Moment hierarchy for the mixed-field Ising antiferromagnet on a bond-depleted pyrochlore lattice, J = (1, 1, 1, 1), g = 3, h = 1

Spins 1/2 with Pauli matrices X, Y, Z sit on an infinite pyrochlore lattice with 1/3 of its bonds removed. Its 3D cell has eight sites (A1 to A4, B1, B2, C1, C2), and A2(−1,0,0) is A2 shifted by (−1,0,0) cells. Each cell's 16 bonds form four symmetry classes:
class 1, J₁ = 1: A1–A2, A1–A2(−1,0,0), A3–A4, A3–A4(−1,0,0) (making chains)
class 2, J₂ = 1: A1–C2, A2–C1, A3–C1, A4–C2(0,1,−1) (making three-site paths)
class 3, J₃ = 1: A1–B1, A2–B1(1,−1,0), A3–B2(−1,1,0), A4–B2 (making three-site paths)
class 4, J₄ = 1: A1–B1(0,−1,0), A2–B1, A3–B2, A4–B2(0,1,0) (making three-site paths)
H = Σ J ZᵢZⱼ − h Σ Xᵢ − g Σ Zᵢ counts each bond once, with g = 3 and h = 1. Bound the ground-state energy per site, e.

Bounds and proved ranges are rounded outwards (lower ends down, upper ends up), and a tiny safety margin can shift even round values. Gaps and percentages come from the printed numbers.

Let z₁, z₂, z₃, z₄ be the means of ⟨ZZ⟩ over each class, x(A), x(B), x(C) those of ⟨X⟩ over each letter's sites and m(A), m(B), m(C) those of ⟨Z⟩ over each letter's sites. Then e = 0.5 z₁ + 0.5 z₂ + 0.5 z₃ + 0.5 z₄ − 0.5 x(A) − 0.25 x(B) − 0.25 x(C) − 1.5 m(A) − 0.75 m(B) − 0.75 m(C). Squares give a first bound. Products are symmetrized, so that anticommuting strings cancel, and a string outside H is bounded by ±1.
Call A1 site 0 and A2, A2(−1,0,0), C2, B1, B1(0,−1,0) sites 1 to 5, with T₁ = Z₀Z₁+Z₀Z₂, T₂ = Z₀Z₃, T₃ = Z₀Z₄, T₄ = Z₀Z₅, T₅ = X₀ and T₆ = Z₀. For V = −1.52 − 0.39 T₁ − 0.29 T₂ − 0.36 T₃ − 0.36 T₄ + 0.87 T₅ + T₆,
  0 ≤ V² = 2.3104 + 1.1856 T₁ + 0.8816 T₂ + 1.0944 T₃ + 1.0944 T₄ − 2.6448 T₅ − 3.04 T₆ + 0.1521 T₁² + 0.2262 T₁T₂ + 0.2808 T₁T₃ + 0.2808 T₁T₄ − 0.6786 T₁T₅ − 0.78 T₁T₆ + 0.0841 T₂² + 0.2088 T₂T₃ + 0.2088 T₂T₄ − 0.5046 T₂T₅ − 0.58 T₂T₆ + 0.1296 T₃² + 0.2592 T₃T₄ − 0.6264 T₃T₅ − 0.72 T₃T₆ + 0.1296 T₄² − 0.6264 T₄T₅ − 0.72 T₄T₆ + 0.7569 T₅² + 1.74 T₅T₆ + T₆².
On average T₁ = 2z₁, T₂ = z₂, T₃ = z₃, T₄ = z₄, T₅ = x(A), T₆ = m(A), T₁² ≤ 4, T₁T₂ ≤ 2, T₁T₃ ≤ 1 + z₄, T₁T₄ ≤ 1 + z₃, T₁T₅ = 0, T₁T₆ = 2m(A), T₂² = 1, T₂T₃ ≤ 1, T₂T₄ ≤ 1, T₂T₅ = 0, T₂T₆ = m(C), T₃² = 1, T₃T₄ ≤ 1, T₃T₅ = 0, T₃T₆ = m(B), T₄² = 1, T₄T₅ = 0, T₄T₆ = m(B), T₅² = 1, T₅T₆ = 0 and T₆² = 1, so 2.3712 z₁ + 0.8816 z₂ + 1.3752 z₃ + 1.3752 z₄ − 2.6448 x(A) − 4.6 m(A) − 1.44 m(B) − 0.58 m(C) ≥ −6.7098.
Call B1 site 0 and A1, A2(−1,1,0), A2, A1(0,1,0) sites 1 to 4, with T₁ = Z₀Z₁+Z₀Z₂, T₂ = Z₀Z₃+Z₀Z₄, T₃ = X₀ and T₄ = Z₀. For V = −1.23 − 0.22 T₁ − 0.22 T₂ + 0.49 T₃ + T₄,
  0 ≤ V² = 1.5129 + 0.5412 T₁ + 0.5412 T₂ − 1.2054 T₃ − 2.46 T₄ + 0.0484 T₁² + 0.0968 T₁T₂ − 0.2156 T₁T₃ − 0.44 T₁T₄ + 0.0484 T₂² − 0.2156 T₂T₃ − 0.44 T₂T₄ + 0.2401 T₃² + 0.98 T₃T₄ + T₄².
On average T₁ = 2z₃, T₂ = 2z₄, T₃ = x(B), T₄ = m(B), T₁² ≤ 4, T₁T₂ ≤ 2 + 2z₁, T₁T₃ = 0, T₁T₄ = 2m(A), T₂² ≤ 4, T₂T₃ = 0, T₂T₄ = 2m(A), T₃² = 1, T₃T₄ = 0 and T₄² = 1, so 0.1936 z₁ + 1.0824 z₃ + 1.0824 z₄ − 1.2054 x(B) − 1.76 m(A) − 2.46 m(B) ≥ −3.3338.
Call C1 site 0 and A2, A3 sites 1 to 2, with T₁ = Z₀Z₁+Z₀Z₂, T₂ = X₀ and T₃ = Z₀. For V = −1.19 − 0.3 T₁ + 0.42 T₂ + T₃,
  0 ≤ V² = 1.4161 + 0.714 T₁ − 0.9996 T₂ − 2.38 T₃ + 0.09 T₁² − 0.252 T₁T₂ − 0.6 T₁T₃ + 0.1764 T₂² + 0.84 T₂T₃ + T₃².
On average T₁ = 2z₂, T₂ = x(C), T₃ = m(C), T₁² ≤ 4, T₁T₂ = 0, T₁T₃ = 2m(A), T₂² = 1, T₂T₃ = 0 and T₃² = 1, so 1.428 z₂ − 0.9996 x(C) − 1.2 m(A) − 2.38 m(C) ≥ −2.9525.
Multiplying by 0.1891, 0.1942 and 0.2405 and adding gives e ≥ −2.62633 + R, with the remainder R = 0.01401 z₁ − 0.01015 z₂ + 0.02975 z₃ + 0.02975 z₄ + 0.00014 x(A) − 0.01592 x(B) − 0.0096 x(C) + 0.00026 m(A) + 0.00004 m(B) − 0.06794 m(C) (rounded away from zero). Since z₁ ≥ −1, z₂ ≤ 1, z₃ ≥ −1, z₄ ≥ −1, x(A) ≥ −1, x(B) ≤ 1, x(C) ≤ 1, m(A) ≥ −1, m(B) ≥ −1 and m(C) ≤ 1, R ≥ −0.17756. So e ≥ −2.8039.

Any state bounds e from above. These repeat a unit along the given cell vectors, perhaps with commuting or disjoint gates on top, so that interval arithmetic can evaluate them on the infinite lattice.
optimized unit | repeated by | e ≤
eight unentangled spins | (1,0,0) (0,1,0) (0,0,1) | −2.2235
eight spins with 16 commuting gates exp(−iθSᶻSᶻ), one a bond, in local axes | (1,0,0) (0,1,0) (0,0,1) | −2.2353
one 16-site cluster | (1,1,0) (1,0,1) (1,−1,0) | −2.2307
one 16-site cluster joined by four 4-site gates | (1,0,0) (1,−1,1) (1,−2,0) | −2.2374

The matrix ⟨P†Q⟩ over any list of operators is positive semidefinite in every state. A ground state averaged over symmetries keeps its energy, so entries can be equated under translations and 4 point operations, and many vanish or coincide by spin symmetries and time reversal. Optimizing over the remaining entries, or moments, is a semidefinite program, whose dual certificate is verified in interval arithmetic. Lists are centred on A1, B1 and C1, with 1 included, and reach is the sum of an operator's sites' distances from the centre, in bonds. For example, with A1, A2, C2, B1 as sites 0 to 3, the matrix's real part includes
P \ Q | Z₀ | Z₁ | Z₂ | Z₃ | iY₀
Z₀ | 1 | z₁ | z₂ | z₃ | x(A)
Z₁ | z₁ | 1 | ⟨Z₁Z₂⟩ | z₄ | 0
Z₂ | z₂ | ⟨Z₁Z₂⟩ | 1 | ⟨Z₂Z₃⟩ | 0
Z₃ | z₃ | z₄ | ⟨Z₂Z₃⟩ | 1 | 0
iY₀ | x(A) | 0 | 0 | 0 | 1

rung | operators added (how many at each centre) | moments | e ≥ | relative gap to −2.2374 | seconds
1 | X, Y, Z to reach 1 (18+15+9); H's own bond strings to reach 1 (5+4+2) | 120 | −2.2874 | 2.2% | <0.1
2 | H's own bond strings to reach 3 (18+18+10) | 353 | −2.2846 | 2.1% | 0.1
3 | other Pauli strings on bonds to reach 2 (56+48+16) | 1238 | −2.2651 | 1.2% | 1
4 | X, Y, Z to reach 2 (51+51+33); H's own bond strings to reach 5 (50+46+34) | 4254 | −2.2538 | 0.73% | 20

Starting from rung 3's −2.2651, each group of operators is either dropped or extended by one shell, and the extensions' gains were used to choose rung 4:
operators | e ≥ if dropped | next reach (how many) | moments | e ≥ if extended
X, Y, Z | −2.2723 | 2 (51+51+33) | 2665 | −2.2550
H's own bond strings | −2.2736 | 4 (22+22+14) | 1414 | −2.2622
other Pauli strings on bonds | −2.2846 | not run | – | –
Dropping other Pauli strings on bonds costs most, 0.0195 or 70% of that rung's gap. Of the extensions that were run, that of X, Y, Z gains most, 0.0101 or 36% of that rung's gap.

Rung 4 raises the −2.8039 worked out above to −2.2538, with a separate certificate that isn't printed. So −2.2538 ≤ e ≤ −2.2374, which is 0.0139 to 0.0303 below the unentangled state's −2.2235. Minimizing and maximizing a mean under rung 3 and e ≤ −2.2374 bounds it too.
symmetry-averaged mean | rung 4, uncertified | best trial state | proved range
z₁ | −0.645 | −0.688 | −0.870 to −0.339
z₂ | −0.053 | −0.067 | −0.292 to 0.137
z₃ | 0.011 | 0.016 | not run
z₄ | 0.011 | 0.016 | not run
x(A) | 0.633 | 0.568 | not run
x(B) | 0.373 | 0.357 | not run
x(C) | 0.417 | 0.424 | not run
m(A) | 0.039 | 0.030 | not run
m(B) | 0.912 | 0.928 | not run
m(C) | 0.878 | 0.874 | 0.647 to 0.988
ZZ on A1–C1 (2 steps) | 0.110 | not run | −0.068 to 0.369
ZZ on A1–A2(0,−1,0) (2 steps) | 0.012 | not run | −0.845 to 0.848
ZZ on A1–A3 (3 steps) | −0.416 | not run | not run
ZZ on A1–B2(0,0,1) (3 steps) | 0.033 | not run | not run
ZZ on A1–B2 (4 steps) | 0.028 | not run | not run

At other values of g, rung 3 and a state with commuting gates, its repeating unit and angles chosen afresh for each row, give these bounds, beside some of the rung's uncertified means:
g | e ≥ | e ≤ | relative gap | m(A) | m(B) | m(C) | ZZ on A1–C1
0 | −1.4656 | −1.4161 | 3.5% | 0.00 | 0.00 | 0.00 | 0.57
1 | −1.5742 | −1.5359 | 2.5% | −0.09 | 0.68 | 0.30 | 0.46
2 | −1.8532 | −1.8205 | 1.8% | −0.06 | 0.87 | 0.66 | 0.22
4 | −2.7817 | −2.7507 | 1.1% | 0.23 | 0.91 | 0.94 | 0.24
5 | −3.4422 | −3.4344 | 0.23% | 0.56 | 0.90 | 0.96 | 0.55
7 | −5.1759 | −5.1756 | 0.0058% | 0.91 | 0.96 | 0.98 | 0.89